Free energy of the spin-½ XY ferromagnet in a field on the edge-decorated diamond lattice with two types of bond at T = 3

The infinite edge-decorated diamond lattice has sites A to F in each cell (x,y,z). With a bare letter meaning cell 0, the bonds of type 1 are the translates of A–B, B–C, B–D and B–E(−1,0,0); those of type 2 are the translates of A–F(0,0,−1), C–F(0,−1,0), D–F and E–F. Each site has Pauli matrices X, Y, Z, and H is the sum of −XᵢXⱼ − YᵢYⱼ over bonds of type 1, −(1/2) XᵢXⱼ − (1/2) YᵢYⱼ over bonds of type 2 and −2 Zᵢ over sites. Bound f = −T ln tr e^(−H/T) per site.

Bounds are rounded outwards (lower ones down, upper ones up). Gaps and their scale Δ come from the printed numbers, and Δ is rounded up.

Cover the lattice with copies of a tile of N sites. The product of their Gibbs states gives Nf ≤ −T ln tr e^(−H_tile/T) + ⟨cut bonds⟩ (Gibbs–Bogoliubov). For a lower bound, put bonds related by H's symmetries in one class, and divide each coupling in the tile by the share of its class that the tiles keep. H is then the mean of that tiling's symmetric images, and as f is concave in H, Nf is at least the scaled tile's free energy.

The tile 1 = E(−1,0,0), 2 = A, 3 = B, 4 = C, 5 = D, 6 = F has the trace e^(4.01) + e^(4) + e^(3.08) + e^(2.95) + e^(2.69) + … ≈ 303.3, and the cut bonds average zero, so f ≤ −2.8573. Scaling 5–6 by 4 makes the trace e^(4.30) + e^(4) + e^(3.92) + e^(3.61) + 2e^(2.86) + … ≈ 398.27, so f ≥ −2.9936.

These are the bounds from the tiles found to keep the most squared coupling, with times that leave out that search.
N | bonds kept | f ≥ | f ≤ | time
6 | 5 of 8 | −2.9936 | −2.8573 | 0.02 s
12 | 11 of 16 | −2.9454 | −2.8619 | 2 s

Now order the sites by z, then y, then x, then letter. Give each a shield, a few earlier sites, and let h be its bonds to earlier sites plus its field. By strong subadditivity, f is at least the mean over sites of ⟨h⟩ − T[S(site and shield) − S(shield)]. Each term alone is at least −T ln λmax(R), where R is e^(−h/T) traced over the site.
A has the earlier neighbour F(0,0,−1), and R has eigenvalues 2.508, 2.534. Its shield then grows by E(−1,0,0), F(0,−1,0), F(1,−1,0).
B has the earlier neighbours A, E(−1,0,0), and R has eigenvalues 2.461, 2.867, 3.083, 3.488. Its shield then grows by F(0,−1,0), F(1,−1,0).
C has the earlier neighbours B, F(0,−1,0), and R has eigenvalues 2.521, 2.707, 2.840, 3.027.
D has the earlier neighbour B, and R has eigenvalues 2.656, 2.762. Its shield then grows by F(1,−1,0), F(0,1,−1), F(1,0,−1).
E has no earlier neighbour, and R = 2.461. Its shield then grows by D, F(1,−1,0), F(1,0,−1), F(0,1,−1).
F has the earlier neighbours E, D, and R has eigenvalues 2.461, 2.557, 2.609, 2.705. Its shield then grows by F(0,1,−1), F(−1,0,0).
So −(1/2) ln(2.534 × 3.488 × 3.027 × 2.762 × 2.461 × 2.705) gives f ≥ −3.10. The Markov entropy decomposition instead minimizes that mean over density matrices that agree wherever their images under H's symmetries overlap, with shields grown to k sites. Its gap to the best tiling's f ≤ −2.8619 is given relative to Δ = 0.813, the most that the best lower bound lets f lie below −T ln 2.
k | unknown averages | f ≥ | gap/Δ | time
1 | 23 | −2.9276 | 8.1% | 0.2 s
2 | 41 | −2.9006 | 4.8% | 0.2 s
3 | 123 | −2.8919 | 3.7% | 0.5 s
4 | 550 | −2.8919 | 3.7% | 2 s

These are some uncertified averages in the density matrices that attain those bounds, with a dash where none of them holds the sites.
average | k = 1 | k = 2 | k = 4
⟨XX⟩ on A, B | 0.275 | 0.236 | 0.235
⟨XX⟩ on A, F(0,0,−1) | 0.141 | 0.139 | 0.115
⟨Z⟩ on A | 0.522 | 0.531 | 0.533
⟨Z⟩ on B | 0.420 | 0.432 | 0.435
⟨Z⟩ on F | 0.535 | 0.535 | 0.542
⟨XX⟩ on A, E(−1,0,0) | 0.404 | 0.073 | 0.072
⟨XX⟩ on F(0,0,−1), E(−1,0,0) | – | 0.014 | 0.011
⟨XX⟩ on B, F(0,−1,0) | 0.293 | 0.327 | 0.036
⟨XX⟩ on D, F(1,−1,0) | – | 0.002 | 0.001

For comparison, the high-temperature series −T ln 2 − (17/6)T⁻¹ + (187/36)T⁻³ is no bound. It is set beside the bounds on f here.
T | k = 3 ≥ | tiles ≤ | series
12 | −8.552 | −8.542 | −8.551
6 | −4.611 | −4.593 | −4.607
3 | −2.892 | −2.861 | −2.831
3/2 | −2.295 | −2.254 | −1.390
3/4 | −2.133 | −2.095 | 8.015